A lower bound worked in full for SbH₃⁺ with Sb–H1 at 2.9 Å, (3e, 3o)

The model geometry is C3v, with these bond lengths in Å: each Sb–H 1.68. Angle: H1–Sb–H2 110°. From there Sb–H1 is set to 2.9 Å, the pieces moving rigidly. H is the Coulomb Hamiltonian of 3 electrons in the 3 natural orbitals of a ²A′ CASSCF/def2-SVP (core potential on Sb) solution, with 11 inner orbitals (7 a′, 4 a″) kept full.

Orbitals (Cs labels; main atomic weights):
1 (a′): on Sb; Sb 5s 50%, Sb 5p 43%
2 (a′): H1 1s
3 (a′): Sb 5p

With E_pq = Σ_σ a†_pσ a_qσ, and leaving out the constant energy of the nuclei and inner orbitals, H = Σ h_pq E_pq + ½ Σ (pq|rs)(E_pq E_rs − δ_qr E_ps). The integrals below, rounded to whole millihartrees (mEh), define this finite model, whose lower bounds say nothing about the continuum. Those not related to them by permutation symmetry are zero.
h₁₁ = −1320, h₂₂ = −1090, h₃₃ = −1065, h₁₂ = −11, h₁₃ = 45, h₂₃ = 43
(11|11) = 417, (22|22) = 566, (33|33) = 397, (11|22) = 226, (11|33) = 380, (22|33) = 243
(12|12) = 22, (13|13) = 81, (23|23) = 38
(11|12) = −31, (11|13) = −12, (11|23) = −36, (12|13) = −21, (12|22) = 63, (12|23) = 24, (12|33) = −21, (13|22) = −20, (13|23) = −12, (13|33) = −10, (22|23) = 95, (23|33) = −35

Enclose its lowest doublet energy E by a trial state and a certificate short enough to check.

Energy bounds are rounded outwards (lower ones down, upper ones up), and floors on eigenvalues and the certificate's constant are rounded down. Gaps come from the printed energies.

The determinant Φ with occupations |210⟩ has E₀ = 2h₁₁ + h₂₂ + (11|11) + 2(11|22) − (12|12) = −2883. These orthogonal functions have its spin:
E₃₁²Φ/2, with coupling to Φ (13|13) = 81, lies −2h₁₁ + 2h₃₃ − (11|11) + (33|33) − 2(11|22) + 2(22|33) + (12|12) − (23|23) = 508 above it
E₂₁E₃₂Φ, with squared norm 2 and coupling to Φ −h₁₃ − (11|13) + 2(12|23) − (13|22) = 35
E₂₁E₃₁Φ, with coupling to Φ (12|13) = −21
E₃₁E₃₂Φ, with coupling to Φ (13|23) = −12
E₂₁Φ, with coupling to Φ h₁₂ + (11|12) + (12|22) = 21
On Φ and these, H − E₀ has the lower triangle [0; 81, 508; 35, −39, 439; −21, 103, −74, 652; −12, 41, −49, −24, 509; 21, −12, 144, −19, 38, 379]. The coefficients 1, −0.17, −0.07, 0.05, 0.03, −0.04 give E ≤ −2883 − 19.2308/1.0437 ≤ −2901.42. Full CI, which is numerically exact, gives E ≤ −2902.442, so the correlation energy E₀ − E is 19.442 mEh.

On 3 electrons, H is a sum over pairs of K = (h + h′)/2 + v, where h and h′ act on the pair's two electrons and v is their repulsion. A doublet has on average 1.5 singlet and 1.5 triplet pairs. Each costs at least K's lowest eigenvalue for its spin (the D condition). The normalized pair 11 has 2×(−1320)/2 + 417 = −903.0, and 12 has (−1320 − 1090)/2 + 226 ± 22. Here are K's blocks, as rounded lower triangles, each with a floor on its eigenvalues that was proved by exact elimination.
Singlet 11, 12, 13, 22, 23, 33: [−903.0; −51.6, −957.0; 14.8, −35.5, −731.5; 22.0, 81.3, 33.9, −524.0; −29.7, 26.5, −38.5, 164.8, −796.5; 81.0, −17.0, 17.7, 38.0, −19.1, −668.0] ≥ −1010.0
Triplet 12, 13, 23: [−1001.0; 6.5, −893.5; 21.5, −14.5, −872.5] ≥ −1005.2
So E ≥ −1.5×1010.0 − 1.5×1005.2 = −3022.8, a gap of 619% of the correlation energy.

Holes give the Q condition. The full shell has the Fock elements F₁₁ = −1320 + 417 + 2×226 − 22 + 2×380 − 81 = 206, F₂₂ = −1090 + 566 + 2×226 − 22 + 2×243 − 38 = 354, F₃₃ = −1065 + 397 + 2×380 − 81 + 2×243 − 38 = 459, F₁₂ = −9, F₁₃ = −41 and F₂₃ = 52, and the energy tr(h + F) = −2456. Its 3 holes have −F for h and the same repulsion, and form 1.5 singlet and 1.5 triplet pairs.
Singlet 11, 12, 13, 22, 23, 33: [211.0; −37.5, −32.0; 12.0, −83.0, 128.5; 22.0, 95.5, 33.9, 212.0; −29.7, 24.5, −28.5, 97.6, −125.5; 81.0, −17.0, 14.8, 38.0, −86.3, −62.0] ≥ −214.5
Triplet 12, 13, 23: [−76.0; −41.0, −33.5; 23.5, −4.5, −201.5] ≥ −205.9
So E ≥ −2456 − 1.5×214.5 − 1.5×205.9 = −3086.6, a gap of 947%.

Subtracting squares first does better. Let γ_pq = ⟨E_pq⟩ and Γ_pq,rs = Σ_στ ⟨a†_pσ a†_qτ a_sτ a_rσ⟩ = Γ_qp,sr = Γ_rs,pq in a real state, so that ⟨H⟩ = Σ h_pq γ_pq + ½ Σ (pr|qs) Γ_pq,rs. ‖B‖² is ⟨B†B⟩ summed over any spin components, P†_pq = a†_p↑a†_q↓ + a†_q↑a†_p↓ (one term if p = q), and σ_pq = a†_p σ a_q with Pauli's matrices.
s₁ = ‖P†₁₁ − 0.34P†₁₂ + 0.2P†₃₃ − 0.12P†₂₃‖² = 1.3 − 1.1156γ₁₁ − 0.13γ₂₂ − 0.0544γ₃₃ + 0.68γ₁₂ − 0.0816γ₁₃ + 0.048γ₂₃ + 0.5Γ₁₁,₁₁ + 0.1156Γ₁₂,₁₂ + 0.1156Γ₁₂,₂₁ + 0.0144Γ₂₃,₂₃ + 0.0144Γ₂₃,₃₂ + 0.02Γ₃₃,₃₃ − 0.68Γ₁₁,₁₂ − 0.24Γ₁₁,₂₃ + 0.2Γ₁₁,₃₃ + 0.0816Γ₁₂,₂₃ + 0.0816Γ₁₂,₃₂ − 0.136Γ₁₂,₃₃ − 0.048Γ₂₃,₃₃
s₂ = ‖P†₂₂ + 0.29P†₁₂ + 0.05P†₂₃‖² = 1.1732 − 0.0841γ₁₁ − 1.0866γ₂₂ − 0.0025γ₃₃ − 0.58γ₁₂ − 0.029γ₁₃ − 0.1γ₂₃ + 0.0841Γ₁₂,₁₂ + 0.0841Γ₁₂,₂₁ + 0.5Γ₂₂,₂₂ + 0.0025Γ₂₃,₂₃ + 0.0025Γ₂₃,₃₂ + 0.58Γ₁₂,₂₂ + 0.029Γ₁₂,₂₃ + 0.029Γ₁₂,₃₂ + 0.1Γ₂₂,₂₃
s₃ = ‖P†₁₃ + 0.67P†₁₁ + 0.14P†₃₃‖² = 2.4685 − 1.4489γ₁₁ − 1.0196γ₃₃ − 1.62γ₁₃ + 0.22445Γ₁₁,₁₁ + Γ₁₃,₁₃ + Γ₁₃,₃₁ + 0.0098Γ₃₃,₃₃ + 1.34Γ₁₁,₁₃ + 0.0938Γ₁₁,₃₃ + 0.28Γ₁₃,₃₃
s₄ = ‖P†₁₃ − 0.4P†₁₂ − 0.08P†₂₃‖² = 2.3328 − 1.16γ₁₁ − 0.1664γ₂₂ − 1.0064γ₃₃ + 0.16γ₁₂ − 0.064γ₁₃ + 0.8γ₂₃ + 0.16Γ₁₂,₁₂ + 0.16Γ₁₂,₂₁ + Γ₁₃,₁₃ + Γ₁₃,₃₁ + 0.0064Γ₂₃,₂₃ + 0.0064Γ₂₃,₃₂ − 0.8Γ₁₂,₁₃ + 0.064Γ₁₂,₂₃ − 0.8Γ₁₂,₃₁ + 0.064Γ₁₂,₃₂ − 0.16Γ₁₃,₂₃ − 0.16Γ₁₃,₃₂
s₅ = ‖P†₂₂ + 0.51P†₁₁ + 0.09P†₃₃‖² = 1.2682 − 0.2601γ₁₁ − γ₂₂ − 0.0081γ₃₃ + 0.13005Γ₁₁,₁₁ + 0.5Γ₂₂,₂₂ + 0.00405Γ₃₃,₃₃ + 0.51Γ₁₁,₂₂ + 0.0459Γ₁₁,₃₃ + 0.09Γ₂₂,₃₃
s₆ = ‖σ₁₃ − 0.17σ₃₁ − 0.1σ₂₂ + 0.05σ₂₁‖² = 0.0942γ₁₁ + 0.03γ₂₂ + 3γ₃₃ − 0.03γ₁₂ − 0.005Γ₁₂,₁₂ − 0.0025Γ₁₂,₂₁ − 2.0578Γ₁₃,₁₃ − 1.0289Γ₁₃,₃₁ − 0.03Γ₂₂,₂₂ − 0.3Γ₁₁,₂₃ + 1.02Γ₁₁,₃₃ + 0.034Γ₁₂,₁₃ + 0.03Γ₁₂,₂₂ + 0.332Γ₁₂,₂₃ + 0.017Γ₁₂,₃₁ + 0.166Γ₁₂,₃₂

In ⟨H⟩ − 77s₁ − 160s₂ − 36s₃ − 44.8s₄ − 40.5s₅ − 43s₆, these coefficients change:
constant: −1.3×77 − 1.1732×160 − 2.4685×36 − 2.3328×44.8 − 1.2682×40.5 ≥ −532.55
γ₁₁: −1320 + 1.1156×77 + 0.0841×160 + 1.4489×36 + 1.16×44.8 + 0.2601×40.5 − 0.0942×43 ≈ −1110.03
γ₂₂: −1090 + 0.13×77 + 1.0866×160 + 0.1664×44.8 + 40.5 − 0.03×43 ≈ −859.47
γ₃₃: −1065 + 0.0544×77 + 0.0025×160 + 1.0196×36 + 1.0064×44.8 + 0.0081×40.5 − 3×43 ≈ −1107.29
γ₁₂: −22 − 0.68×77 + 0.58×160 − 0.16×44.8 + 0.03×43 ≈ 12.56
γ₁₃: 90 + 0.0816×77 + 0.029×160 + 1.62×36 + 0.064×44.8 ≈ 162.11
γ₂₃: 86 − 0.048×77 + 0.1×160 − 0.8×44.8 ≈ 62.46
Γ₁₁,₁₁: 208.5 − 0.5×77 − 0.22445×36 − 0.13005×40.5 ≈ 156.65
Γ₁₂,₁₂: 226 − 0.1156×77 − 0.0841×160 − 0.16×44.8 + 0.005×43 ≈ 196.69
Γ₁₂,₂₁: 22 − 0.1156×77 − 0.0841×160 − 0.16×44.8 + 0.0025×43 ≈ −7.42
Γ₁₃,₁₃: 380 − 36 − 44.8 + 2.0578×43 ≈ 387.69
Γ₁₃,₃₁: 81 − 36 − 44.8 + 1.0289×43 ≈ 44.44
Γ₂₂,₂₂: 283 − 0.5×160 − 0.5×40.5 + 0.03×43 = 184.04
Γ₂₃,₂₃: 243 − 0.0144×77 − 0.0025×160 − 0.0064×44.8 ≈ 241.2
Γ₂₃,₃₂: 38 − 0.0144×77 − 0.0025×160 − 0.0064×44.8 ≈ 36.2
Γ₃₃,₃₃: 198.5 − 0.02×77 − 0.0098×36 − 0.00405×40.5 ≈ 196.44
Γ₁₁,₁₂: −62 + 0.68×77 = −9.64
Γ₁₁,₁₃: −24 − 1.34×36 = −72.24
Γ₁₁,₂₂: 22 − 0.51×40.5 ≈ 1.35
Γ₁₁,₂₃: −42 + 0.24×77 + 0.3×43 = −10.62
Γ₁₁,₃₃: 81 − 0.2×77 − 0.0938×36 − 0.0459×40.5 − 1.02×43 ≈ 16.5
Γ₁₂,₁₃: −72 + 0.8×44.8 − 0.034×43 ≈ −37.62
Γ₁₂,₂₂: 126 − 0.58×160 − 0.03×43 = 31.91
Γ₁₂,₂₃: 48 − 0.0816×77 − 0.029×160 − 0.064×44.8 − 0.332×43 ≈ 19.93
Γ₁₂,₃₁: −42 + 0.8×44.8 − 0.017×43 ≈ −6.89
Γ₁₂,₃₂: −40 − 0.0816×77 − 0.029×160 − 0.064×44.8 − 0.166×43 ≈ −60.93
Γ₁₂,₃₃: −24 + 0.136×77 ≈ −13.53
Γ₁₃,₂₃: −42 + 0.16×44.8 ≈ −34.83
Γ₁₃,₃₂: −24 + 0.16×44.8 ≈ −16.83
Γ₁₃,₃₃: −20 − 0.28×36 = −30.08
Γ₂₂,₂₃: 190 − 0.1×160 = 174
Γ₂₂,₃₃: 38 − 0.09×40.5 ≈ 34.36
Γ₂₃,₃₃: −70 + 0.048×77 ≈ −66.3
Sharing each, unrounded, among its equal moments gives new integrals, and a new K.
Singlet 11, 12, 13, 22, 23, 33: [−796.73; −2.38, −795.48; 6.23, −6.64, −676.53; 1.35, 27.01, 33.94, −491.39; −7.51, 20.03, −22.69, 145.12, −705.97; 16.50, −9.57, 36.04, 34.36, −24.80, −714.40] ≥ −800.01
Triplet 12, 13, 23: [−780.64; 0.25, −765.42; −0.10, −5.86, −778.38] ≥ −780.65
So E ≥ −532.55 − 1.5×800.01 − 1.5×780.65 = −2903.54, a gap of 5.6%, and with the short trial state −2903.54 ≤ E ≤ −2901.42.

What each square buys, with the weights optimized afresh each time:
square | E ≥ with those up to it | E ≥ with all but it
s₁ | −2943.8 | −2914.9
s₂ | −2929.9 | −2924.5
s₃ | −2913.5 | −2915.2
s₄ | −2911.5 | −2911.6
s₅ | −2906.5 | −2911.5
s₆ | −2903.6 | −2906.5

A semidefinite program over all squares of aa, a†a† and a†a (DQG) certifies −2902.876 (a gap of 2.2%, in 0.01 s). Adding T1 and T2′, the sums of two squares of cubic operators whose three-electron terms cancel, gives −2902.443 (exact but for rounding).